Frustrating spins 1 on a 2×4 grid

All 8 sites have spin s = 1. H = Σ J Sᵢ·Sⱼ over 10 bonds:
J = 3 on 2–3, 3–4, 6–7, 7–8
J = −1 on 1–2, 2–6, 5–6
J = x on 1–5, 3–7, 4–8
As x rises from 0, bound the first point x* at which the ground state's total spin changes.

Bounds are rounded outwards (lower ones down, upper ones up), and the intercepts and slopes of the states' lines are rounded up. Percentages come from the printed bounds.

Write H = A + xB. For x ≤ 0, Lieb–Mattis applies to the sublattices {1,2,4,5,6,8} and {3,7}, of spins 6×1 = 6 and 2×1 = 2, so S = 4. Let E be the lowest energy with S = 4, and F that of the other 8 sectors. Certified diagonalization (<0.1 s) gives, at x = 0:
S | multiplets | energy ≥ | slope ⟨B⟩ ≤
0 | 91 | −18.808 | −2.562
1 | 232 | −19.061 | −2.112
2 | 280 | −19.456 | −1.304
3 | 238 | −19.891 | 0.016
4 | 154 | −20.331 | 2.013
5 | 76 | −14.571 | 2.605
6 | 28 | −8.531 | 1.915
7 | 7 | 0.134 | 3.001
The one sector left out has energy ≥ 8.999.

Split B into solvable pieces:
  S₁·S₅ ≥ −1×(1 + 1) = −2
  S₃·S₇ ≥ −1×(1 + 1) = −2
  S₄·S₈ ≥ −1×(1 + 1) = −2
So B ≥ −2 − 2 − 2 = −6. By Weyl, F ≥ −19.891 − 6x while E's state at x = 0 gives E ≤ −20.33 + 2.013x, so x* ≥ 0.439/8.013 ≥ 0.0547.

E and F are concave, so they lie above their chords and below their states' lines ⟨A⟩ + x⟨B⟩. The spin holds while one of E's lines is under F's chords, and has changed once one of F's lines is under E's chords. A coarse scan first finds the spin changed at x = 0.5, so start there.
x = 0.5: E ≥ −19.444 with line −20.188 + 1.489x, and F ≥ −20.368 (S = 1) with line −18.874 − 2.987x.
  −20.33 + 2.013x minus F's chord is −0.439 at 0 and 1.0445 at 0.5, so x* ≥ 0.5×0.439/1.4835 ≥ 0.14.
  S = 3's line from x = 0, −19.89 + 0.016x, minus E's chord is 0.441 at 0 and −0.438 at 0.5, so x* ≤ 0.5×0.441/0.879 ≤ 0.26.
x = 0.2: E ≥ −19.945 with line −20.311 + 1.835x, and F ≥ −19.906 (S = 3) with line −19.87 − 0.176x.
  [0, 0.2] is safe: at worst, at 0.2, −19.944 < −19.906.
  −20.311 + 1.835x minus F's chord is −0.038 at 0.2 and 0.9745 at 0.5, so x* ≥ 0.2 + 0.3×0.038/1.0125 ≥ 0.211.
  −19.87 − 0.176x minus E's chord is 0.0398 at 0.2 and −0.514 at 0.5, so x* ≤ 0.2 + 0.3×0.0398/0.5538 ≤ 0.222.
x = 0.225: E ≥ −19.8993 with line −20.3063 + 1.8094x, and F ≥ −19.9107 (S = 3) with line −19.8649 − 0.2029x.
  −20.3063 + 1.8094x minus F's chord is −0.03842 at 0.2 and 0.011515 at 0.225, so x* ≥ 0.2 + 0.025×0.03842/0.049935 ≥ 0.2192.
  −19.8649 − 0.2029x minus E's chord is 0.03952 at 0.2 and −0.0112525 at 0.225, so x* ≤ 0.2 + 0.025×0.03952/0.0507725 ≤ 0.2195.

So 0.2192 ≤ x* ≤ 0.2195. The width is 0.14% of the lower end, and Weyl's bound reached 25% of that end. To first order in x, S = 3 would cross at (−19.891 + 20.331)/(2.013 − 0.016) ≈ 0.220. Classical spins start to cant near 0.208. Further diagonalization finds a ground state with S = 3 at x = 0.22; S = 1 at x = 0.5; S = 0 at x = 1, 1.5, 2, 3, 5 and 10.